Pairing of 9 active neutrons in orbits of a spherical Nilsson potential: quasi-spin bounds

Above a frozen core, the model keeps four levels (0p1/2, 0d5/2, 1s1/2, 0d3/2) at ε = 0, 5.9, 7.8, 8.3 MeV, with room for 1, 3, 1, 2 time-reversed pairs. Of the 9 neutrons, one in 0d5/2 stays unpaired (seniority 1), and its fixed energy 5.9 is left out. With p_j pairs in level j, and S₊ = Σ S_j₊ creating a pair in any state,
H = 11.8 p₂ + 15.6 p₃ + 16.6 p₄ − G S₊S₋, G = 2 MeV.
Bound the lowest energy E in this sector.

Bounds are rounded outwards (lower ones down, upper ones up), and the terms that go into them to the safe side. Gaps come from the printed numbers, unless stated otherwise.

Blocking leaves Ω = 1, 2, 1, 2 places for 4 pairs. The levels are quasi-spins 1/2, 1, 1/2, 1, with S_j₊S_j₋ = p_j(Ω_j − p_j + 1). The Fermi sea p = (1, 2, 1, 0) gives E ≤ 39.2 − 2·(1·1 + 2·1 + 1·1) = 31.2. The total quasi-spin is ≤ 3, so its Casimir gives S₊S₋ ≤ 4·3 = 12 and E ≥ 39.2 − 2·12 = 15.2. The state φ that attains 12 fills each level to 2/3, and has energy (2/3)·72.4 − 24 ≤ 24.27.

Cauchy–Schwarz. Here the hole ordering S₊S₋ = S₋S₊ + 2 does better. With weights w = 0.08, 0.29, 0.2, 0.43 of sum 1, S₋S₊ ≤ Σ S_j₋S_j₊/w_j, so H ≥ Σ f_j(p_j) − 4 with convex f_j:
f₁ = −(2/0.08)(p + 1)(1 − p), increments 25.00
f₂ = 11.8 p − (2/0.29)(p + 1)(2 − p), increments 11.80, 25.59
f₃ = 15.6 p − (2/0.2)(p + 1)(1 − p), increments 25.60
f₄ = 16.6 p − (2/0.43)(p + 1)(2 − p), increments 16.60, 25.90
The 4 smallest increments end at 25.59 (next: 25.60) and give p = (1, 2, 0, 1), so E ≥ 0 + 23.6 − 10 + 7.297 − 4 ≥ 16.89.

Pair vibrations (RPA). Close the lowest two levels, with three pairs and energy 23.6. Let b = S_j₋/√Ω_j above and S_j₊/√Ω_j below. Then b†b is at most the number of excitations and [b, b†] ≤ 1, so Bogoliubov's sum of squares for true bosons, if stable, still bounds H from below. Give the bosons the coupling 0.34, and bound the other 1.66 of G by the Casimir. The modes solve
1/z + 2/(z − 11.8) + 1/(15.6 − z) + 2/(16.6 − z) = 1/0.34.
At z = 14.712 the left side is at most 0.0680 + 0.6869 + 1.1262 + 1.0594 < 1/0.34, so this chemical potential is stable, and the roots below that are ≤ 0.342 and 12.812. Their shifts from the closed levels give the zero-point energy, and the extra pair counts at the chemical potential, so E ≥ 23.6 + 14.712 − (0.342 − 0) − (12.812 − 11.8) − 1.66·12 ≥ 17.03.

Two-level pieces. Write H as a sum of three pieces, each with one step of the spectrum and a share of G, so that E is at least the sum of their minima. With q pairs above level k, a piece is tridiagonal in q, for two quasi-spins that Perron–Frobenius makes maximal.
k | piece | quasi-spins | q | lowest ≥
1 | 11.8 q − 0.86 S₊S₋ | 1/2, 5/2 | 3 to 4 | 26.375
2 | 3.8 q − 0.88 S₊S₋ | 3/2, 3/2 | 1 to 3 | −4.019
3 | 1 q − 0.26 S₊S₋ | 2, 1 | 0 to 2 | −2.037
Piece 1 has diagonal (26.8, 40.32) and off-diagonal −0.86·(√8). Shifted by −26.375, its pivots are 0.425, 0.023 > 0.
Piece 2 has diagonal (−1.48, 0.56, 6.12) and off-diagonal −0.88·(√12, √12). Shifted by 4.019, its pivots are 2.54, 0.919, 0.027 > 0.
Piece 3 has diagonal (−1.04, −1.08, −0.08) and off-diagonal −0.26·(√8, √12). Shifted by 2.037, its pivots are 0.997, 0.415, 0.00029 > 0.
Summing all three, E ≥ 20.31.

Barta. No off-diagonal element of H is positive, so E is at least the least local energy Hψ/ψ of any ψ > 0. With the amplitude Π x_j^p_j on each placement of the 4 pairs, Hψ/ψ = Σ 2ε_j p_j − G[4 + (Σ p_j/x_j)(Σ (Ω_j − p_j) x_j)]. For x = 1, 0.523, 0.381, 0.343, the five lowest of the 8 fillings p and the highest are
(1, 2, 1, 0): 39.2 − 2·(4 + 7.4488·0.686) ≥ 20.980
(1, 2, 0, 1): 40.2 − 2·(4 + 7.7396·0.724) ≥ 20.993
(1, 0, 1, 2): 48.8 − 2·(4 + 9.4556·1.046) ≥ 21.018
(0, 1, 1, 2): 60.6 − 2·(4 + 10.36763·1.523) ≥ 21.020
(1, 1, 0, 2): 45 − 2·(4 + 8.743·0.904) ≥ 21.192
(0, 2, 1, 1): 55.8 − 2·(4 + 9.3643·1.343) ≥ 22.647
So E ≥ 20.980.

The projected BCS state (S₁₊ + 0.5 S₂₊ + 0.36 S₃₊ + 0.33 S₄₊)⁴|blocked⟩/4! has a squared norm of about 0.0466, the t⁴ coefficient of (1 + t) (1 + 0.25 t)² (1 + 0.1296 t) (1 + 0.1089 t)². It has ⟨p⟩ ≈ 0.930, 1.49, 0.564, 1.02 and, from unrounded values, Σ 2ε_j⟨p_j⟩ ≤ 43.26473 and ⟨S₊S₋⟩ ≥ 11.02564, so E ≤ 43.26473 − 2·11.02564 ≤ 21.2135. Barta's least and greatest local energies Hψ/ψ for a converged ψ > 0 (8 components, 10 ms) give 21.2104 ≤ E ≤ 21.2105, with ⟨p⟩ ≈ 0.930, 1.50, 0.565, 1.01. That upper bound is a gain of 9.9895 MeV on the sea, of which this projected state misses 0.030%.

The column G = 2 gives the gap from each lower bound above to 21.2105, as a share of that gain. The other two use their own gains, and retuned, unrounded bounds.
method | G = 0.5 | G = 2 | G = 8 | time
Casimir | 294% | 60% | 14% | <1 ms
Cauchy–Schwarz | 69% | 43% | 29% | 80 ms
bosons | 113% | 42% | 11% | 80 ms
two-level pieces | 44% | 9.0% | 0.67% | 30 ms
Barta | 14% | 2.3% | 0.17% | 20 ms